Casimir inequalities for a spin-(1, ½) Heisenberg strip with two sites and two triangles per cell

Each cell n ∈ ℤ has spins aₙ and bₙ of lengths 1 and ½ (ħ = 1), and

H = Σₙ [3 (aₙ·bₙ + bₙ·aₙ₊₂ + aₙ·aₙ₊₂) + 2 aₙ·aₙ₊₁].

Bound the ground-state energy per cell, e, in exact rationals by adding angular momenta.

Bounds and percentage ranges are rounded outwards (lower ends down, upper ends up), but a fraction's decimal after ≈ is rounded to the nearest. The gap and percentages come from the printed bounds.

Averaged over n, let x = ⟨aₙ·bₙ + bₙ·aₙ₊₂⟩/2, y = ⟨aₙ·aₙ₊₁⟩ and z = ⟨aₙ·aₙ₊₂⟩, so that e = 6x + 2y + 3z. A block here is two groups of spins, with one coupling inside each and one between them. The pairs in a group of total length A add up to [A(A + 1) − Σs(s + 1)]/2, and groups of lengths A ≥ B have a scalar product in [−B(A + 1), AB]. A block's lowest level, averaged over its images under the lattice's symmetries, is a linear inequality on the means, and a linear program combines these.

Single bonds give x ≥ −1, y ≥ −2 and z ≥ −2, so e ≥ −6 − 4 − 6 = −16.

Blocks of three spins:
- (a₁ + b₁ + a₃)² ≥ 3/4 (spin ½ or more) puts its three pairs' sum at or above (3/4 − 2×2 − 3/4)/2, so 2x + z ≥ −2 (the last optimum had −4).
- With a₁ + a₃ of length 0, 1 or 2, 4 b₁·(a₁ + a₃) + a₁·a₃ is at least 0 − 2 = −2, −4 − 1 = −5 or −6 + 1 = −5, so 8x + z ≥ −5 (was −10).
- With a₁ + a₃ of length 0, 1 or 2, 2 a₂·(a₁ + a₃) + a₁·a₃ is at least 0 − 2 = −2, −4 − 1 = −5 or −6 + 1 = −5, so 4y + z ≥ −5 (was −10).
Then e = (7/3)(2x + z) + (1/6)(8x + z) + (1/2)(4y + z) ≥ −14/3 − 5/6 − 5/2 = −8. An optimal point is x = −1/2, y = −1, z = −1.

Blocks of four spins:
- With a₂ + a₃ of length 0, 1 or 2, 2 (a₁ + a₄)·(a₂ + a₃) + 3 a₂·a₃ is at least 0 − 6 = −6, −6 − 3 = −9 or −12 + 3 = −9, so 7y + 4z ≥ −9 (was −11).
Then e = (31/21)(2x + z) + (8/21)(8x + z) + (2/7)(7y + 4z) ≥ −62/21 − 40/21 − 18/7 = −52/7 ≈ −7.4286. An optimal point is x = −1/2, y = −5/7, z = −1. Such blocks of five or six gain nothing in x, y and z alone.

Bring in the uncoupled p = ⟨aₙ·aₙ₊₃⟩ and q = ⟨aₙ·aₙ₊₄⟩, which must cancel in the end:
- With a₁ + a₂ + a₄ + a₅ of length 0, 1, 2, 3 or 4, 3 a₃·(a₁ + a₂ + a₄ + a₅) + a₁·a₂ + a₁·a₄ + a₁·a₅ + a₂·a₄ + a₂·a₅ + a₄·a₅ is at least −4, −9, −10, −10 or −9, so 8y + 7z + 2p + q ≥ −10.
- With a₁ + a₂ of length 0, 1 or 2, −2 a₅·(a₁ + a₂) + a₁·a₂ is at least 0 − 2 = −2, −2 − 1 = −3 or −4 + 1 = −3, so y − 2p − 2q ≥ −3.
- a₁·a₄ ≤ 1×1, so p ≤ 1.
Then e = (41/51)(2x + z) + (28/51)(8x + z) + (4/17)(8y + 7z + 2p + q) + (2/17)(y − 2p − 2q) − (4/17)p ≥ −82/51 − 140/51 − 40/17 − 6/17 − 4/17 = −124/17 ≈ −7.2941. An optimal point is x = −1/2, y = −11/17, z = −1, p = 1, q = 3/17.

Bring in the uncoupled r = ⟨aₙ·bₙ₊₁ + bₙ·aₙ₊₃⟩/2 and t = ⟨aₙ·bₙ₊₂ + bₙ·aₙ₊₄⟩/2, which must cancel in the end:
- With a₁ + a₄ + a₅ and b₁ + a₃ of lengths (0, ½), (0, 3/2), (1, ½), (1, 3/2), (2, ½), (2, 3/2), (3, ½) or (3, 3/2), 4 (b₁ + a₃)·(a₁ + a₄ + a₅) + a₁·a₄ + a₁·a₅ + a₄·a₅ + 10 b₁·a₃ is at least −13, 2, −16, −7, −16, −13, −15 or −16, so 14x + 5y + 8z + p + q + 4r + 4t ≥ −16.
- With a₁ + b₁ and a₄ + a₅ of lengths (½, 0), (½, 1), (½, 2), (3/2, 0), (3/2, 1) or (3/2, 2), −2 (a₁ + b₁)·(a₄ + a₅) + 2 a₁·b₁ + a₄·a₅ is at least −4, −4, −3, −1, −3 or −4, so 2x + y − 2p − 2q − 2r − 2t ≥ −4.
Then e = (2/31)(14x + 5y + 8z + p + q + 4r + 4t) + (4/31)(2x + y − 2p − 2q − 2r − 2t) + (65/93)(2x + z) + (40/93)(8x + z) + (6/31)(8y + 7z + 2p + q) − (6/31)p ≥ −32/31 − 16/31 − 130/93 − 200/93 − 60/31 − 6/31 = −224/31 ≈ −7.2258. An optimal point is x = −1/2, y = −19/31, z = −1, p = 1, q = −3/31, r = −13/62, t = 1/2.

All two-group blocks of up to six among nine consecutive spins (ordered a₁, b₁, a₂, …), with 13 unknowns, give e ≥ −6.8361 from 11 inequalities, a separate certificate that is not printed. The uncoupled p, q, r and t were picked with hindsight, by trying subsets of the means in this program's certificate.

From above, take products of blocks in which two groups at full length are coupled to their least total spin. The projection theorem gives the moments, and a bond between blocks has their product. Periods of 1, 2, 3 and 4 cells were searched.
- Single spins, repeated every four cells: point a₁, b₂, b₃, a₄, b₄ up and b₁, a₂, a₃ down. Then x = (−4×1/2 + 4×1/2)/8 = 0, y = (−2×1 + 2×1)/4 = 0 and z = −1, so e ≤ −3.
- Pairs, repeated every four cells: couple a₁ with b₁ to total spin ½, pointing up, so that ⟨a₁·b₁⟩ = −1, ⟨aᶻ₁⟩ = 2/3 and ⟨bᶻ₁⟩ = −1/6; likewise a₂ with b₂, pointing up; likewise a₃ with b₃, pointing down; likewise a₄ with b₄, pointing down. Then x = (−4×1 + 4×1/9)/8 = −4/9, y = (2×4/9 − 2×4/9)/4 = 0 and z = −4/9, so e ≤ −4.
- Up to four spins, repeated every four cells: couple a₁ + b₃ (spin 3/2) with b₁ + a₃ (spin 3/2) to a singlet, so that, for example, ⟨a₁·a₃⟩ = −5/3, ⟨b₁·b₃⟩ = −5/12 and ⟨a₁·b₁⟩ = −5/6; likewise a₂ + b₄ with b₂ + a₄. Then x = (−4×5/6 + 2×1/2 + 2×0)/8 = −7/24, y = 0 and z = (−2×5/3 + 2×0)/4 = −5/6, so e ≤ −17/4 = −4.25.

Numerically, weighted clusters of 10 spins certify e ≥ −5.955 (4 s for the best cluster tried), and a matrix-product state of bond dimension 32 certifies e ≤ −5.437 (2 s). The gap between the rational bounds −6.8361 (from all two-group blocks) and −17/4 is 2.59, about 48% of |e| ≈ 5.437. By the numerical bounds, the rational lower bound's own error is 34 to 55% of that gap.

The matrix-product state has x = −0.3886, y = −0.5136, z = −0.6927, p = 0.6304, q = −0.1609, r = −0.1488 and t = 0.3259 (uncertified). Its excess over −224/31, which includes its own error, is the sum of each inequality's slack times its multiplier:

inequality | slack | multiplier | product
14x + 5y + 8z + p + q + 4r + 4t ≥ −16 | 3.6279 | 2/31 | 0.2341
2x + y − 2p − 2q − 2r − 2t ≥ −4 | 1.4160 | 4/31 | 0.1827
2x + z ≥ −2 | 0.5301 | 65/93 | 0.3705
8x + z ≥ −5 | 1.1985 | 40/93 | 0.5155
8y + 7z + 2p + q ≥ −10 | 2.1422 | 6/31 | 0.4146
p ≤ 1 | 0.3696 | 6/31 | 0.0715

These products, from the rounded means, add up to 1.7889.

With coupling J on the x and z bonds, e = 2Jx + 2y + Jz. Keep to coupled pairs. Other blocks then matter too:
- a₁·a₃ ≤ 1×1, so z ≤ 1.
- a₂·(a₁ + b₂ + a₃) ≥ −1×(5/2 + 1), so x + 2y ≥ −7/2.
- a₃·(b₁ + a₂ + b₃ + a₄) ≥ −1×(3 + 1), so x + y ≥ −2.
- With a₁ + a₃ of length 0, 1 or 2, (a₁ + a₃)·(b₁ + a₂) + a₁·a₃ is at least 0 − 2 = −2, −5/2 − 1 = −7/2 or −9/2 + 1 = −7/2, so 2x + 2y + z ≥ −7/2.

J | optimal x, y, z | e ≥
0 to 1/3 | −1/2, −3/2, 1 | −3
1/3 to 1 | −5/8, −11/8, 1/2 | −11/4 − (3/4)J
1 to 32/21 | −23/44, −9/11, −9/11 | −18/11 − (41/22)J
32/21 to 8 | −1/2, −5/7, −1 | −10/7 − 2J